Lower bounds from spin-reflection positivity for a seven-site cluster with 12 bonds in the attractive Hubbard model

The seven sites have one orbital each, and the 12 bonds are 1–2–…–7, 1–7, 2–6, 2–7, 3–5, 3–7 and 4–6. The Hamiltonian is H = −t Σ hᵢⱼ + U Σ nᵢ↑nᵢ↓, where hᵢⱼ = Σσ (c†ᵢσ cⱼσ + h.c.) hops along a bond. Here t = 1 and U = −8, so energies are in units of t.

E(N) is the lowest energy of this finite lattice model with N electrons. We certify E(8) and its even neighbours.

Bounds are rounded outwards (lower ones down, upper ones up), unless marked ≈. Differences and percentages come from the printed numbers, and errors marked < are rounded up.

Every multiplet of 8 electrons has a state with four of each spin. Its amplitudes form a 35×35 matrix W, indexed by the up and down occupations a and b. H acts as L(W) = TW + WT + D∘W, where T is the one-body operator for four spinless fermions, ∘ multiplies entries and D(a, b) = −8a·b. So D is minus a Gram matrix.

Replacing a Hermitian W by |W| can't raise that term and changes no other, so some lowest state has W₀ ⪰ 0 (Lieb). If W ≻ 0 and L(W) ⪰ eW, then E(8) tr(W₀W) = tr(W₀L(W)) ≥ e tr(W₀W). This matrix form of Barta's bound needs only 35×35 factorizations for 1,225 amplitudes. The one-electron levels are −3.562, −1.562, 0, 0.562, 1 (twice) and 2.562. W = 1 has L(W) = 2T − 32, so the lowest four give e ≈ 2×(−4.562) − 32 = −41.124. The best determinant found gives −34.25006 and a converged Lanczos vector −35.08669. Errors below are measured from the latter, as shares of the correlation energy between the two, 0.83663.

The matrix exp(−βT) is a number-projected BCS state, and multiplying its entries by exp(−gD), a Gutzwiller factor, keeps it positive. With tr W² = 1 and δ = 10⁻⁷ added to the diagonal, the largest e and the Rayleigh quotient bracket E(8) (a dash is below −100):

β | g = 0 | g = 0.05 | g = 0.1 | g = 0.2 | g = 0.3
0.1 | [−38.2, −34.0] | [−39.0, −33.5] | [−39.7, −33.0] | [−40.5, −32.5] | [−40.8, −32.2]
0.2 | [−36.3, −34.84] | [−37.4, −34.44] | [−38.4, −33.8] | [−39.8, −32.9] | [−40.5, −32.4]
0.3 | [−47, −34.77] | [−36.2, −34.86] | [−37.4, −34.40] | [−39.2, −33.3] | [−40.2, −32.6]
0.5 | [−95, −33.7] | [−40.5, −34.87] | [−36.01, −34.88] | [−38.4, −33.8] | [−39.8, −32.9]
1 | [–, −31.7] | [−53, −34.0] | [−38.5, −34.89] | [−37.3, −34.27] | [−39.1, −33.2]
2 | [–, −30.6] | [−62, −33.2] | [−42.2, −34.55] | [−38.3, −34.42] | [−38.7, −33.3]

The best lower bound here, at β = 0.5 and g = 0.1, errs by 110%, and the best upper bound, at β = 1 and g = 0.1, by 24%. Lanczos vectors grown from W = 1 needn't be positive, so δ is tuned for their lower bounds.

steps | least eigenvalue of W | δ | E(8) ≥ | error | E(8) ≤ | error
4 | 0.04 | 0.03 | −35.90 | 97% | −34.944 | 17%
8 | 0.02 | 0.03 | −35.71 | 75% | −35.054 | 3.9%
12 | 0.03 | 0.003 | −35.34 | 30% | −35.0837 | 0.36%
16 | 0.03 | 0.001 | −35.187 | 12% | −35.08630 | 0.047%
24 | 0.03 | 10⁻⁴ | −35.0961 | 1.1% | −35.08669 | <0.002%
32 | 0.03 | 10⁻⁵ | −35.08732 | 0.075% | −35.08669 | <0.002%

After 64 Lanczos steps, W's eigenvalues begin 0.578, 0.371, 0.291, 0.243 and 0.239. With δ = 10⁻⁷ it proves −35.08670 ≤ E(8) ≤ −35.08669, in 0.02 s. Other sectors go the same way.

N | size of W | free electrons | E(N) ≥ | E(N) ≤ | E(N) − E(N − 2)
2 | 7 | −7.124 | −10.3394 | −10.3393 | –
4 | 21 | −10.248 | −19.3697 | −19.3696 | [−9.0304, −9.0302]
6 | 35 | −10.248 | −27.4096 | −27.4095 | [−8.0400, −8.0398]
8 | 35 | −9.124 | −35.0867 | −35.0866 | [−7.6772, −7.6770]
10 | 21 | −7.124 | −42.4103 | −42.4102 | [−7.3237, −7.3235]
12 | 7 | −5.124 | −49.4637 | −49.4636 | [−7.0535, −7.0533]

So at N = 8 the next pair costs 0.3533 to 0.3537 more than the last, against 0.876 for free electrons.